The magnetization curve of the spin-(1, ½, 1) Heisenberg chain of linked triangles

Each cell n ∈ ℤ has spins aₙ, bₙ and cₙ of lengths 1, ½ and 1 (ħ = 1), and

H = H₀ − h Sᶻ_total, with H₀ = Σₙ [aₙ·bₙ + bₙ·cₙ + aₙ·cₙ + 0.75 cₙ·aₙ₊₁].

Bound M, the ground state's Sᶻ per cell, for h ≥ 0.

Bounds on energies, M and h are rounded outwards (lower ones down, upper ones up). Widths come from the printed bounds.

Let e(h) be the ground-state energy per cell. At h = 1.2, the translates of

K = a₂·b₂ + b₂·c₂ + a₂·c₂ + 0.375 c₁·a₂ + 0.375 c₂·a₃ − aᶻ₂ − 0.2 aᶻ₃ − 1.2 bᶻ₂ − 0.25 cᶻ₁ − 0.95 cᶻ₂

add up to H. The lowest sectors of K begin at −2.980 for total Sᶻ = −½ (35 states), −3.351 for ½ (35), −3.409 for 3/2 (26) and −3.238 for 5/2 (14). So e(1.2) ≥ −3.409.

Below, L ≤ e comes in the same way from clusters of up to seven spins, with the best added operator that cancels between translates. These are separate certificates, which are not printed, and L(1.2) = −3.254 improves on the bound from K. A matrix-product state with ⟨H₀⟩ ≤ ε and magnetization m (both rounded safely) gives e ≤ U = ε − hm, rounded up. Reversing all spins shows that M ≥ 0 for h > 0. A ground state at h is a trial state at h′, so (h′ − h)M ≤ U(h) − L(h′), and the best h′ on each side gives the last column. A cluster certificate proves M = 2.5 for h > 4.001.

h | ε | m | U | L | proved M
0 | −2.7223 | 0 | −2.7223 | −2.778 | within ±0.31
0.4 | −2.5932 | 0.5 | −2.7932 | −2.844 | 0.03 to 0.58
0.8 | −2.5932 | 0.5 | −2.9932 | −3.035 | 0.37 to 0.66
1.2 | −2.5932 | 0.5 | −3.1932 | −3.254 | 0.43 to 0.90
1.6 | −2.0976 | 0.8659 | −3.483 | −3.552 | 0.57 to 1.13
2 | −1.6964 | 1.0888 | −3.874 | −3.935 | 0.80 to 1.36
2.4 | −1.183 | 1.3219 | −4.3555 | −4.418 | 1.05 to 1.57
2.8 | −0.5503 | 1.5652 | −4.9328 | −4.982 | 1.28 to 1.81
3.2 | 0.1563 | 1.801 | −5.6069 | −5.656 | 1.56 to 2.02
3.6 | 0.9471 | 2.0333 | −6.3727 | −6.411 | 1.79 to 2.20
4 | 2.75001 | 2.5 | −7.24999 | −7.25001 | 2.09 to 2.5
4.4 | 2.75 | 2.5 | −8.25 | −8.25 | 2.5

The trial states stay at m ≈ 1/2 (1/5 of saturation) from h = 0.4 to 1.2, but with U − L up to 0.0608 there, M is held only loosely. The trial state at h = 0.4 has, averaged over n, ⟨aᶻₙ⟩ = 0.672, ⟨bᶻₙ⟩ = 0.362, ⟨cᶻₙ⟩ = −0.533, ⟨aₙ·bₙ⟩ = 0.400, ⟨bₙ·cₙ⟩ = −0.773, ⟨aₙ·cₙ⟩ = −1.292 and ⟨cₙ·aₙ₊₁⟩ = −1.237.

At h = 0.8, the rows 0.4 and 1.2 give (−2.844 + 2.9932)/0.4 ≤ M ≤ (−2.9932 + 3.254)/0.4. That interval depends on the cluster (a run of sites in the order a₁, b₁, c₁, a₂, …) as follows. The row c₁…a₃ beats the −3.409 of K on the same cluster, because K has only simple weights and no other added operator.

best of up to three clusters of each length, by the sum of both L | L(0.4) | L(1.2) | M(0.8) | width, as a part of saturation | time
a₁…a₂ | −3.125 | −3.5 | 0 to 1.27 | 51% | 0.1 s
c₁…a₃ | −2.969 | −3.351 | 0.06 to 0.90 | 34% | 0.3 s
a₁…c₂ | −2.905 | −3.313 | 0.22 to 0.80 | 23% | 0.6 s
first table (up to 7 spins) | −2.844 | −3.254 | 0.37 to 0.66 | 12% | 6 s

The rounded table can't prove an exactly flat plateau, but it limits how wide one can be. A state of magnetization M has ⟨H₀⟩ ≥ L + hM for every row of the first table. To be a ground state it must lie at or below every trial energy, which is possible only between the fields listed here for chosen values of M.

M | ⟨H₀⟩ ≥ | lowest h | highest h
1/2 | −2.635 | (−2.635 + 2.7223)/0.5 ≥ 0.17 | (−2.0976 + 2.635)/(0.8659 − 0.5) ≤ 1.47
3/2 | −0.782 | (−0.782 + 1.183)/(1.5 − 1.3219) ≥ 2.25 | (0.1563 + 0.782)/(1.801 − 1.5) ≤ 3.12